Three strictly correlated electrons in a row of two model atoms

On a continuous line, the density ρ is a sum of normalized peaks, with weights 1.75 for exp(−|x|) and 1.25 for exp(−3|x − 3|). Pairs at distance d repel with w = 1/d. V is the least mean repulsion of any plan, a joint distribution of the three positions with density ρ.

Bounds on the repulsion are rounded outwards (lower ones down, upper ones up), but the terms of a sum to the nearest. Gaps come from the printed numbers.

Let N(x) be the mean number to the left of x. For falling, convex w, Seidl's plan is optimal (Colombo, De Pascale and Di Marino): draw t uniformly from (0, 1), and put the electrons where N(x) = t, t + 1 and t + 2. It keeps the count in every interval as steady as whole numbers allow. Here the electrons' territories meet at x = 0.15 and 2.76.

To bound its energy, cut t into K equal slices. Since w is convex, a pair's mean repulsion in a slice is at least w at its mean distance (Jensen), and at most the chord of w there, drawn across all distances that the positions' ranges allow (w at the least, if they are unbounded). For K = 5, with the chords from unrounded positions:
t | ranges of the positions | mean positions | repulsion ≥ | ≤
0 to 0.2 | −∞ to −1.48, 0.15 to 0.46, 2.76 to 2.92 | −2.476, 0.301, 2.849 | 0.360 + 0.188 + 0.392 ≥ 0.94 | 1.25
0.2 to 0.4 | −1.48 to −0.78, 0.46 to 0.91, 2.92 to 3.04 | −1.09, 0.67, 2.98 | 0.568 + 0.246 + 0.433 ≥ 1.24 | 1.32
0.4 to 0.6 | −0.78 to −0.38, 0.91 to 1.69, 3.04 to 3.18 | −0.57, 1.26, 3.10 | 0.546 + 0.272 + 0.543 ≥ 1.36 | 1.46
0.6 to 0.8 | −0.38 to −0.09, 1.69 to 2.46, 3.18 to 3.43 | −0.2266, 2.1303, 3.2905 | 0.424 + 0.284 + 0.862 ≥ 1.57 | 1.78
0.8 to 1 | −0.09 to 0.15, 2.46 to 2.76, 3.43 to ∞ | 0.030, 2.631, 3.858 | 0.384 + 0.261 + 0.815 ≥ 1.46 | 2.19

Averaging over the slices, with the last upper bound standing for V in gap/V:
K | V ≥ | V ≤ | gap/V | time
1 | 1.23 | no bound | – | 0.01 s
2 | 1.29 | 3.01 | 128% | 0.01 s
5 | 1.314 | 1.600 | 21% | 0.02 s
20 | 1.3372 | 1.3658 | 2.1% | 0.06 s
100 | 1.34091 | 1.34368 | 0.21% | 0.3 s
500 | 1.341299 | 1.341588 | 0.022% | 1 s

The dual certificate is the Kantorovich potential u, whose slope at x is the leftward force from the other electrons when one is at x. With u(−∞) = 0, uncertified and from unrounded positions:
x | ρ | N(x) | the others | u′ | u
−4 | 0.016 | 0.016 | 0.2, 2.8 | 0.08 | 0.39
−3.5 | 0.026 | 0.026 | 0.2, 2.8 | 0.10 | 0.43
−3 | 0.044 | 0.044 | 0.2, 2.8 | 0.13 | 0.49
−2.5 | 0.072 | 0.072 | 0.3, 2.8 | 0.17 | 0.56
−2 | 0.12 | 0.118 | 0.3, 2.9 | 0.23 | 0.66
−1.5 | 0.20 | 0.195 | 0.5, 2.9 | 0.31 | 0.79
−1 | 0.32 | 0.322 | 0.7, 3.0 | 0.40 | 0.97
−0.5 | 0.53 | 0.531 | 1.4, 3.1 | 0.36 | 1.17
0 | 0.88 | 0.875 | 2.6, 3.6 | 0.22 | 1.31
0.5 | 0.53 | 1.220 | −1.4, 2.9 | −0.11 | 1.34
1 | 0.33 | 1.430 | −0.7, 3.1 | −0.10 | 1.27
1.5 | 0.22 | 1.562 | −0.4, 3.1 | 0.10 | 1.27
2 | 0.21 | 1.663 | −0.3, 3.2 | 0.46 | 1.40
2.5 | 0.49 | 1.818 | −0.1, 3.5 | 0.92 | 1.75
3 | 1.9 | 2.331 | −1.0, 0.7 | −0.26 | 1.88
3.5 | 0.44 | 2.834 | 0.0, 2.5 | −1.15 | 1.51
4 | 0.11 | 2.953 | 0.1, 2.7 | −0.67 | 1.05
4.5 | 0.031 | 2.983 | 0.1, 2.7 | −0.38 | 0.80

Moving the peaks, with their shapes fixed (K = 200):
centres | V ≥ | V ≤
0, 1.5 | 2.05358 | 2.05447
0, 2.25 | 1.61507 | 1.61604
0, 4.5 | 1.04977 | 1.05073
0, 6 | 0.91041 | 0.91124